Moment hierarchy for the spin-1/2 XXZ model on the frustrated bilayer square lattice, J = (1, 1, 1), Δ = 2

Spins 1/2 with Pauli matrices X, Y, Z sit on the infinite frustrated bilayer square lattice. Its 2D cell has two sites (A1, A2), and A1(1,0) is A1 shifted by (1,0) cells. Each cell's nine bonds form three symmetry classes:
class 1, J₁ = 1: A1–A1(1,0), A1–A1(0,1), A2–A2(1,0), A2–A2(0,1) (in a layer, making separate nets)
class 2, J₂ = 1: A1–A2 (rungs, making dimers)
class 3, J₃ = 1: A1–A2(1,0), A1–A2(−1,0), A1–A2(0,1), A1–A2(0,−1) (diagonals between the layers, making separate nets)
H = Σ J (XᵢXⱼ + YᵢYⱼ + Δ ZᵢZⱼ) counts each bond once, with Δ = 2. Bound the ground-state energy per site, e.

Bounds and proved ranges are rounded outwards (lower ends down, upper ends up). Gaps and percentages come from the printed numbers.

Let t₁, t₂, t₃ be the means of ⟨XX + YY⟩ over each class and z₁, z₂, z₃ those of ⟨ZZ⟩ over each class. Then e = 2t₁ + 0.5 t₂ + 2t₃ + 4z₁ + z₂ + 4z₃. Averaged over spin rotations about z, a bond has ⟨XX⟩ = ⟨YY⟩ = t/2. Squares give a first bound. Products are symmetrized, so that anticommuting strings cancel, and a string outside H is bounded by ±1.
Call A1 site 0 and A1(1,0), A1(−1,0), A1(0,1), A1(0,−1), A2, A2(1,0), A2(−1,0), A2(0,1), A2(0,−1) sites 1 to 9, with T₁ = X₀X₁+X₀X₂+X₀X₃+X₀X₄+Y₀Y₁+Y₀Y₂+Y₀Y₃+Y₀Y₄, T₂ = X₀X₅+Y₀Y₅, T₃ = X₀X₆+X₀X₇+X₀X₈+X₀X₉+Y₀Y₆+Y₀Y₇+Y₀Y₈+Y₀Y₉, T₄ = Z₀Z₁+Z₀Z₂+Z₀Z₃+Z₀Z₄, T₅ = Z₀Z₅ and T₆ = Z₀Z₆+Z₀Z₇+Z₀Z₈+Z₀Z₉. For V = 3.07 + 0.21 T₁ + 0.91 T₂ + 0.21 T₃ + 0.39 T₄ + T₅ + 0.39 T₆,
  0 ≤ V² = 9.4249 + 1.2894 T₁ + 5.5874 T₂ + 1.2894 T₃ + 2.3946 T₄ + 6.14 T₅ + 2.3946 T₆ + 0.0441 T₁² + 0.3822 T₁T₂ + 0.0882 T₁T₃ + 0.1638 T₁T₄ + 0.42 T₁T₅ + 0.1638 T₁T₆ + 0.8281 T₂² + 0.3822 T₂T₃ + 0.7098 T₂T₄ + 1.82 T₂T₅ + 0.7098 T₂T₆ + 0.0441 T₃² + 0.1638 T₃T₄ + 0.42 T₃T₅ + 0.1638 T₃T₆ + 0.1521 T₄² + 0.78 T₄T₅ + 0.3042 T₄T₆ + T₅² + 0.78 T₅T₆ + 0.1521 T₆².
On average T₁ = 4t₁, T₂ = t₂, T₃ = 4t₃, T₄ = 4z₁, T₅ = z₂, T₆ = 4z₃, T₁² ≤ 32 − 8z₁, T₁T₂ = 4t₃, T₁T₃ ≤ 24 + 4t₂, T₁T₄ = −4t₁, T₁T₅ = 0, T₁T₆ = 0, T₂² = 2 − 2z₂, T₂T₃ = 4t₁, T₂T₄ = 0, T₂T₅ = −t₂, T₂T₆ = 0, T₃² ≤ 32 − 8z₃, T₃T₄ = 0, T₃T₅ = 0, T₃T₆ = −4t₃, T₄² ≤ 16, T₄T₅ = 4z₃, T₄T₆ ≤ 12 + 4z₂, T₅² = 1, T₅T₆ = 4z₁ and T₆² ≤ 16, so 6.0312 t₁ + 4.1202 t₂ + 6.0312 t₃ + 12.3456 z₁ + 5.7006 z₂ + 12.3456 z₃ ≥ −25.5379.
At the same site, for V = −0.63 + 0.02 T₁ + 0.99 T₂ + 0.02 T₃ + 0.04 T₄ + T₅ + 0.04 T₆,
  0 ≤ V² = 0.3969 − 0.0252 T₁ − 1.2474 T₂ − 0.0252 T₃ − 0.0504 T₄ − 1.26 T₅ − 0.0504 T₆ + 0.0004 T₁² + 0.0396 T₁T₂ + 0.0008 T₁T₃ + 0.0016 T₁T₄ + 0.04 T₁T₅ + 0.0016 T₁T₆ + 0.9801 T₂² + 0.0396 T₂T₃ + 0.0792 T₂T₄ + 1.98 T₂T₅ + 0.0792 T₂T₆ + 0.0004 T₃² + 0.0016 T₃T₄ + 0.04 T₃T₅ + 0.0016 T₃T₆ + 0.0016 T₄² + 0.08 T₄T₅ + 0.0032 T₄T₆ + T₅² + 0.08 T₅T₆ + 0.0016 T₆².
On average T₁ = 4t₁, T₂ = t₂, T₃ = 4t₃, T₄ = 4z₁, T₅ = z₂, T₆ = 4z₃, T₁² ≤ 32 − 8z₁, T₁T₂ = 4t₃, T₁T₃ ≤ 24 + 4t₂, T₁T₄ = −4t₁, T₁T₅ = 0, T₁T₆ = 0, T₂² = 2 − 2z₂, T₂T₃ = 4t₁, T₂T₄ = 0, T₂T₅ = −t₂, T₂T₆ = 0, T₃² ≤ 32 − 8z₃, T₃T₄ = 0, T₃T₅ = 0, T₃T₆ = −4t₃, T₄² ≤ 16, T₄T₅ = 4z₃, T₄T₆ ≤ 12 + 4z₂, T₅² = 1, T₅T₆ = 4z₁ and T₆² ≤ 16, so 0.0512 t₁ − 3.2242 t₂ + 0.0512 t₃ + 0.1152 z₁ − 3.2074 z₂ + 0.1152 z₃ ≥ −3.4915.
Multiplying by 0.3216 and 0.2559 and adding gives e ≥ −9.10647 + R, with the remainder R = 0.04727 t₁ + 0.00002 t₂ + 0.04727 t₃ + 0.00018 z₁ − 0.01254 z₂ + 0.00018 z₃ (rounded away from zero). Since t₁ ≥ −2, t₂ ≥ −2, t₃ ≥ −2, z₁ ≥ −1, z₂ ≤ 1 and z₃ ≥ −1, R ≥ −0.20202. So e ≥ −9.3085.

Any state bounds e from above. These repeat a unit along the given cell vectors, perhaps with commuting or disjoint gates on top, so that interval arithmetic can evaluate them on the infinite lattice.
optimized unit | repeated by | e ≤
four unentangled spins | (1,1) (1,−1) | −7 + 10⁻⁶
four spins with 18 commuting gates exp(−iθSᶻSᶻ), one a bond, in local axes | (1,1) (1,−1) | −7.3001
one 16-site cluster | (2,2) (2,−2) | −7.1950
one 16-site cluster joined by four 4-site gates | (2,2) (2,−2) | −7.2747

The matrix ⟨P†Q⟩ over any list of operators is positive semidefinite in every state. A ground state averaged over symmetries keeps its energy, so entries can be equated under translations and 16 point operations, and many vanish or coincide by spin symmetries and time reversal. Optimizing over the remaining entries, or moments, is a semidefinite program, whose dual certificate is verified in interval arithmetic. The list is centred on A1, with 1 included, and reach is the sum of an operator's sites' distances from the centre, in bonds. For example, with A1, A1(1,0), A2, A2(1,0) as sites 0 to 3, the matrix's real part includes
P \ Q | X₀ | X₁ | X₂ | iZ₀Y₂ | iZ₀Y₃
X₀ | 1 | (1/2)t₁ | (1/2)t₂ | (1/2)t₂ | (1/2)t₃
X₁ | (1/2)t₁ | 1 | (1/2)t₃ | 0 | 0
X₂ | (1/2)t₂ | (1/2)t₃ | 1 | −z₂ | 0
iZ₀Y₂ | (1/2)t₂ | 0 | −z₂ | 1 | (1/2)t₁
iZ₀Y₃ | (1/2)t₃ | 0 | 0 | (1/2)t₁ | 1

rung | operators added (how many) | moments | e ≥ | relative gap to −7.3001 | seconds
1 | X, Y, Z to reach 1 (30); H's own bond strings to reach 1 (27) | 14 | −7.5168 | 3.0% | <0.1
2 | X, Y, Z to reach 5 (366); H's own bond strings to reach 2 (63) | 200 | −7.5168 | 3.0% | 0.2
3 | other Pauli strings on bonds to reach 2 (126) | 244 | −7.3466 | 0.64% | 0.6
4 | products of spins two steps apart to reach 3 (504) | 998 | −7.3339 | 0.46% | 3
5 | X, Y, Z to reach 7 (678); H's own bond strings to reach 4 (231); other Pauli strings on bonds to reach 4 (462) | 2679 | −7.3306 | 0.42% | 25

Starting from rung 4's −7.3339, each group of operators is either dropped or extended by one shell, and the extensions' gains were used to choose rung 5:
operators | e ≥ if dropped | next reach (how many) | moments | e ≥ if extended
X, Y, Z | −7.3555 | 6 (510) | 1050 | −7.3321
H's own bond strings | −7.3386 | 3 (207) | 1607 | −7.3338
other Pauli strings on bonds | −7.3543 | 3 (414) | 1712 | −7.3322
products of spins two steps apart | −7.3466 | not run | – | –
Dropping X, Y, Z costs most, 0.0216 or 64% of that rung's gap.

Rung 5 raises the −9.3085 worked out above to −7.3306, with a separate certificate that isn't printed. So −7.3306 ≤ e ≤ −7.3001, which is 0.3001 to 0.3306 below the unentangled state's −7. Diagonalizing 16 sites with periods (2,2) (2,−2) gives an uncertified −7.3361, which the lower bound rules out for the infinite lattice. Minimizing and maximizing a mean under rung 4 and e ≤ −7.3001 bounds it too.
symmetry-averaged mean | rung 5, uncertified | best trial state | proved range
t₁ | −0.173 | −0.146 | −0.258 to −0.094
t₂ | 0.056 | 0.043 | 0.024 to 0.103
t₃ | −0.173 | −0.146 | not run
z₁ | −0.951 | −0.962 | not run
z₂ | 0.944 | 0.957 | not run
z₃ | −0.951 | −0.962 | −0.978 to −0.912
XX on A1–A1(1,1) (2 steps) | 0.016 | not run | 0.003 to 0.033
XX on A1–A2(1,1) (2 steps) | 0.016 | not run | 0.003 to 0.033
XX on A1–A1(2,1) (3 steps) | −0.007 | not run | −0.040 to 0.029
XX on A1–A2(2,1) (3 steps) | −0.007 | not run | not run
XX on A1–A1(2,2) (4 steps) | 0.008 | not run | not run

At other values of Δ, rung 4 and a state with commuting gates, its repeating unit and angles chosen afresh for each row, give these bounds, beside some of the rung's uncertified means:
Δ | e ≥ | e ≤ | relative gap | z₁ | z₂ | z₃ | XX on A1–A1(1,1)
0.5 | −3.9305 | −3.8178 | 3.0% | −0.13 | 0.06 | −0.13 | 0.47
1 | −4.2649 | −4.0299 | 5.8% | −0.40 | 0.33 | −0.40 | 0.31
1.5 | −5.6989 | −5.6342 | 1.1% | −0.91 | 0.90 | −0.91 | 0.03
2.5 | −9.0166 | −8.9958 | 0.23% | −0.97 | 0.96 | −0.97 | 0.01
3 | −10.7220 | −10.7080 | 0.13% | −0.98 | 0.98 | −0.98 | 0.01
4 | −14.1664 | −14.1588 | 0.054% | −0.99 | 0.99 | −0.99 | 0.004